Forces and potentials from energy bounds for ¹Σg⁺, ³Σu⁺ and ¹Σu⁺ in Li₃⁷⁺ (line, R = 1.5 bohr)

Two electrons move in the continuum around fixed nuclei: Li(1), Li(2) and Li(3) lie on a line in that order, with spacing R, where R = 1.5. In atomic units Ĥ = h₁ + h₂ + 1/r₁₂, with h = −∇²/2 − 3/r_Li(1) − 3/r_Li(2) − 3/r_Li(3). Energies omit the nuclear repulsion, 2·9/1.5 + 9/3 = 15. The point group is D∞h, of whose rotations about the z axis only multiples of 45° are used to sort the states. In each of the sectors ¹Σg⁺ (totally symmetric), ³Σu⁺ (transforming like z) and ¹Σu⁺, the levels are E₀ ≤ E₁ ≤ …, with each multiplet counted once. What does an enclosure of E₀ prove about the exact state?

Bounds are rounded outwards (lower ones and ρ down, upper ones up), and the factor 2λ + 2c − s is rounded up. Relative widths come from the printed numbers.

Certified lower bounds on the levels of h include −8.596 (1σg), −7.570 (1σu), −7.334 (2σg) and −4.157 (2σu). Their sums bound the levels of Ĥ, as the repulsion is positive. Bazley's projection, 1/r₁₂ ≥ (Q r₁₂ Q)⁻¹ with Q spanned by the pairs of 32 orbitals, restores part of it:

sector | some low configurations without repulsion | Bazley's E₀ ≥ | Bazley's E₁ ≥
¹Σg⁺ | (1σg)² −17.192, 1σg 2σg −15.930, (1σu)² −15.140 | −15.952 | −14.961
³Σu⁺ | 1σg 1σu −16.166, 1σu 2σg −14.904, 1σg 2σu −12.753 | −15.549 | −14.493
¹Σu⁺ | 1σg 1σu −16.166, 1σu 2σg −14.904, 1σg 2σu −12.753 | −15.410 | −13.480

A normalized ψ of K correlated Gaussians has λ = ⟨Ĥ⟩ and r = (Ĥ − λ)ψ. Even with half its kinetic energy, h is certified to stay above −15.1. So with T the electrons' kinetic energy and any s > 0, Ĥ + c ≥ (T + s)/2 for c = 30.2 + s/2. Given ρ ≤ E₁ and μ ≥ ⟨r|(Ĥ + c)⁻¹|r⟩, the weighted Temple inequality bounds λ − E₀ by ε = μ(ρ + c)/(ρ − λ). Where Bazley's bound on E₀ is closer, ε is the distance to that. The part χ of ψ orthogonal to the exact state lies above ρ and has ⟨χ|Ĥ − E₀|χ⟩ ≤ ε, so ‖χ‖² ≤ b = ε/(ρ − λ) and ⟨χ|T|χ⟩ ≤ τ = 2ε + (2λ + 2c − s)b. By hydrogen's inequality ⟨χ|1/r|χ⟩ ≤ ‖χ‖‖∇χ‖, its 1/r₁₂ is at most √(bτ), and its Σ1/r over both electrons twice that. For an operator A ≥ 0, √⟨A⟩ obeys the triangle inequality, so the exact mean lies between the two values (√⟨ψ|A|ψ⟩ ± √⟨χ|A|χ⟩)², once the larger is divided by 1 − b. Each step is rounded outwards, with μ covering the rounding of λ, and each ± has one more unit in its last digit for the rounding of the root before it.

¹Σg⁺ has ρ = −14.961, s = 5 and c = 32.7. Some smaller bases give:

K | λ | μ | ε | b | τ | √(T in ψ) ± √τ | exact T
32 | −15.867 | 0.00826 | 0.085 | 0.0939 | 2.87 | 2.72 ± 1.71 | [1, 22]
64 | −15.8707 | 0.000781 | 0.0153 | 0.0169 | 0.515 | 2.719 ± 0.719 | [4.0, 12.1]
128 | −15.871008 | 4.93×10⁻⁵ | 0.000962 | 0.00106 | 0.0324 | 2.719 ± 0.181 | [6.4, 8.5]

At K = 256 (64 s), λ = −15.871023 and μ = 7.69×10⁻⁶. Rounding up, ε = 0.000150, b = 0.000150/0.910023 = 0.000165, τ = 2·0.000150 + 28.66·0.000165 = 0.00503 and √(bτ) = 0.000912.

A | mean in ψ | its root ± √(bound in χ) | exact mean | relative width
T | 7.39465 | 2.7193 ± 0.0711 | [7.01, 7.79] | 11%
1/r₁₂ | 0.97889 | 0.9894 ± 0.0303 | [0.91, 1.04] | 13%
Σ1/r_Li(1) | 2.01894 | 1.4209 ± 0.0429 | [1.89, 2.15] | 13%
Σ1/r_Li(2) | 4.04363 | 2.0109 ± 0.0429 | [3.87, 4.22] | 8.7%

³Σu⁺ has ρ = −14.493, s = 5 and c = 32.7. Some smaller bases give:

K | λ | μ | ε | b | τ | √(T in ψ) ± √τ | exact T
32 | −15.5292 | 0.00338 | 0.0198 | 0.0192 | 0.604 | 2.908 ± 0.779 | [4.5, 13.9]
64 | −15.53056 | 0.000293 | 0.00515 | 0.00497 | 0.157 | 2.908 ± 0.398 | [6.3, 11.0]
128 | −15.530674 | 2.10×10⁻⁵ | 0.000369 | 0.000356 | 0.0112 | 2.908 ± 0.107 | [7.8, 9.1]

At K = 256 (55 s), λ = −15.5306808 and μ = 3.73×10⁻⁶. Rounding up, ε = 0.0000655, b = 0.0000655/1.0376808 = 6.32×10⁻⁵, τ = 2·0.0000655 + 29.34·6.32×10⁻⁵ = 0.00199 and √(bτ) = 0.000355.

A | mean in ψ | its root ± √(bound in χ) | exact mean | relative width
T | 8.45584 | 2.9079 ± 0.0448 | [8.19, 8.72] | 6.3%
1/r₁₂ | 0.60245 | 0.7762 ± 0.0190 | [0.573, 0.633] | 10%
Σ1/r_Li(1) | 2.48715 | 1.5771 ± 0.0268 | [2.40, 2.58] | 7.2%
Σ1/r_Li(2) | 3.22203 | 1.7950 ± 0.0268 | [3.12, 3.32] | 6.2%

¹Σu⁺ has ρ = −13.48, s = 5 and c = 32.7. Some smaller bases give:

K | λ | μ | ε | b | τ | √(T in ψ) ± √τ | exact T
32 | −15.3751 | 0.00317 | 0.0322 | 0.0170 | 0.569 | 2.993 ± 0.756 | [5.0, 14.3]
64 | −15.37635 | 0.000326 | 0.00331 | 0.00175 | 0.0586 | 2.993 ± 0.244 | [7.5, 10.5]
128 | −15.376473 | 2.55×10⁻⁵ | 0.000259 | 0.000137 | 0.00459 | 2.9928 ± 0.0679 | [8.55, 9.37]

At K = 256 (60 s), λ = −15.3764813 and μ = 3.52×10⁻⁶. Rounding up, ε = 0.0000357, b = 0.0000357/1.8964813 = 1.89×10⁻⁵, τ = 2·0.0000357 + 29.65·1.89×10⁻⁵ = 0.000632 and √(bτ) = 0.000110.

A | mean in ψ | its root ± √(bound in χ) | exact mean | relative width
T | 8.95667 | 2.9928 ± 0.0253 | [8.80, 9.11] | 3.5%
1/r₁₂ | 0.72868 | 0.8536 ± 0.0106 | [0.710, 0.747] | 5.1%
Σ1/r_Li(1) | 2.35082 | 1.5332 ± 0.0150 | [2.304, 2.397] | 4.0%
Σ1/r_Li(2) | 3.65230 | 1.9111 ± 0.0150 | [3.59, 3.71] | 3.3%

The total energy E is E₀ ∈ [λ − ε, λ] plus the centres' own 15. The virial theorem gives the force on a uniform stretch, −R dE/dR = E + ⟨T⟩:

state | E | E + ⟨T⟩ | dE/dR | the frame tends to
¹Σg⁺ | [−0.8712, −0.8710] | [6.1388, 6.9190] | [−4.62, −4.09] | expand
³Σu⁺ | [−0.5308, −0.5306] | [7.6592, 8.1894] | [−5.46, −5.10] | expand
¹Σu⁺ | [−0.3766, −0.3764] | [8.4234, 8.7336] | [−5.83, −5.61] | expand

The exact means are ordered as follows.
T: ¹Σg⁺ < ³Σu⁺ < ¹Σu⁺
1/r₁₂: ³Σu⁺ < ¹Σu⁺ < ¹Σg⁺
Σ1/r_Li(1): ¹Σg⁺ < ¹Σu⁺ < ³Σu⁺
Σ1/r_Li(2): ³Σu⁺ < ¹Σu⁺ < ¹Σg⁺